An acceptor in a spherical valence band without spin–orbit coupling under uniaxial strain

The Luttinger parameters are γ₁ = 1 and γ₂ = γ₃ = −0.1. With spin-1 matrices J, in effective atomic units, H = 0.3p² + 0.3(p·J)² + J_z² − 1/r. Enclose E, the lowest level with F_z = L_z + J_z = 1 and even parity, in the 3D continuum.

Bounds are rounded outwards (lower ones down, upper ones up). Gaps and percentages come from the printed numbers.

The bands' inverse masses are 1.2 and 0.6. At p = 0 the states J_z = 1, 0, −1 have energies 1, 0 and 1, so the lowest edge is E₀ = 0. The kinetic energy is ½p·Gp for a 9×9 matrix G, whose symmetric choice has eigenvalues 0, 0.9 (×5) and 1.5 (×3). The momenta commute, so 0.3iε_abc J_c can be added to G_ab for free, which makes them 0.6 (×6) and 1.8 (×3).

The kinetic energy is at least 0.3p², and the sector's lowest Coulomb level has n = 1, so E ≥ −1/(2·0.6·1²) ≥ −0.83334. From above, the trial function e^(−λr) with nℓ, m, spin = 1s, 0, 1 has ⟨H⟩ = 0.5λ² − λ + 1, and λ = 1 gives E ≤ 0.5.

To prove E ≥ ε, show that H − ε has no negative eigenvalue. For a share t of the kinetic energy, write H − ε = [t(p² + λ²)/2 − 1/r] + W. The bracket is diagonal in the Sturmians, which are Coulomb functions with the common exponent λ and ⟨1/r⟩ = 1. Its entries are tλn − 1, with n = radial nodes + ℓ + 1, so only the first few are negative. W is a sum of squares ‖Xψ‖². Projecting each Xψ on a few Sturmians can only lower it, and leaves a finite matrix (Bazley–Fox).

Take t = 0.59, λ = 1.4 and ε = −0.57821, so that W = ½p·(G − 0.59)p + diag(1.00001, 0.00001, 1.00001). Drop the last term, which is positive. Let c₁ to c₁₀ be ψ's coefficients on (nℓ, m, spin) = (1s, 0, 1), (2s, 0, 1), (3s, 0, 1), (3d, 2, −1), (3d, 1, 0), (3d, 0, 1), (4s, 0, 1), (4d, 2, −1), (4d, 1, 0), (4d, 0, 1). The bracket is nonnegative on all others, and on these it gives
  −0.174c₁² + 0.652c₂² + 1.478c₃² + 1.478c₄² + 1.478c₅² + 1.478c₆² + 2.304c₇² + 2.304c₈² + 2.304c₉² + 2.304c₁₀².
Projected on n ≤ 3, the term in p·(G − t)p adds
  0.2583(c₁ + (√2/3)c₂ − (√3/3)c₃ − (40/41)c₄ + (20√2/41)c₅ − (20√6/123)c₆ − (1/3)c₇ − (20√6/123)c₈ + (20√3/123)c₉ − (20/123)c₁₀)²
  + 0.2870(c₂ − (√2/2)c₇ − (20√3/41)c₈ + (10√6/41)c₉ − (10√2/41)c₁₀)²
  + 0.2665(c₄ + 0.6522c₅ − 1.148c₆ + (√6/6)c₈ + 0.2663c₉ − 0.4689c₁₀)²
  + 0.02409(c₅ − (20√3/41)c₆ + (√6/6)c₉ − (10√2/41)c₁₀)²
  + 0.01864(c₆ + (√6/6)c₁₀)²
  + 0.2221(c₈ + 0.6522c₉ − 1.148c₁₀)²
  + 0.02007(c₉ − (20√3/41)c₁₀)²
  + 0.01554(c₁₀)².
The sum has the diagonal 0.0843, 0.996, 1.56, 1.99, 1.74, 1.91, 2.48, 2.82, 2.56, 2.73. Eliminating c₁₀ down to c₁ gives the pivots 2.73, 2.53, 2.80, 2.45, 1.89, 1.69, 1.95, 1.54, 0.918, 0.0091. With no negative pivots, E ≥ −0.57821.

Now every square is projected on n ≤ N + 1 and ℓ ≤ max ℓ + 1. The upper bound is Rayleigh–Ritz's on n ≤ N, with its own λ, and both are checked in interval arithmetic.
N | max ℓ | functions | λ | t | lower | upper | gap/binding | seconds, given λ
1 | 0 | 1 | 0.8 | 0.593 | −0.19 | 0.50 | 11 | 0.04
2 | 1 | 2 | 0.65 | 0.58 | −0.123 | 0.50 | 10 | 0.04
3 | 2 | 6 | 0.55 | 0.57 | −0.087 | −0.0592 | 0.45 | 0.04
5 | 4 | 17 | 0.4 | 0.598 | −0.0629 | −0.06137 | 0.025 | 0.05
7 | 5 | 31 | 0.5 | 0.49 | −0.06178 | −0.061566 | 0.0035 | 0.05
10 | 6 | 64 | 0.5 | 0.49 | −0.061687 | −0.0616611 | 4.2e-4 | 0.06
14 | 7 | 104 | 0.5 | 0.49 | −0.0616720 | −0.0616629 | 1.5e-4 | 0.07
20 | 8 | 200 | 0.5 | 0.49 | −0.0616675 | −0.06166528 | 3.6e-5 | 0.1
28 | 10 | 358 | 0.5 | 0.49 | −0.06166614 | −0.06166536 | 1.3e-5 | 0.3
40 | 13 | 634 | 0.5 | 0.49 | −0.06166564 | −0.06166537 | 4.4e-6 | 0.9
The binding energy obeys 0.06166537 ≤ −E ≤ 0.06166564, and relative gaps use its lower end. The earlier lower bounds fall short of the best upper one by 1250% (heaviest mass) and 838% (the worked projection).

Keeping only the lowest angular momenta, at N = 20 and the same λ, with t searched afresh:
max ℓ | its weight in ψ at N = 40 (uncertified) | lower | upper
0 | 7.6e-4 | none found | 0.5000
2 | 0.9632 | −0.0653 | −0.0593
4 | 0.0352 | −0.06178 | −0.061580
6 | 8.0e-4 | −0.0616698 | −0.0616632

The best Ritz function's moments (uncertified), with the first trial's in brackets, are ⟨1/r⟩ ≈ 0.126 (1.00), ⟨r⟩ ≈ 9.40 (1.50), ⟨p²⟩ ≈ 0.147 (1.00), ⟨J_z⟩ ≈ 5.52e-4 (1.00) and ⟨J_z²⟩ ≈ 0.00115 (1.00).

Other levels, bounded the same way:
sector | level | lower | upper | level − E ≥ | ≤
F_z = 0, even | 1 | −0.535338 | −0.535297 | −0.473673 | −0.473631
F_z = 1, odd | 1 | −0.119424 | −0.119422 | −0.057759 | −0.057756
F_z = 0, odd | 1 | −0.158235 | −0.158233 | −0.096570 | −0.096567

The sector's lowest level of H + gJ_z² is concave in g, and its slope is the mean ⟨J_z²⟩. So the chords between lower bounds at ±g and E ≤ −0.06166537 enclose that mean.
g | lower at g | lower at −g | mean ≥ | ≤
0.3 | −0.06143508 | −0.06242991 | 0.0007 | 0.0026
0.03 | −0.06163284 | −0.06170198 | 0.00108 | 0.00123
0.003 | −0.06166221 | −0.06166911 | 0.00105 | 0.00125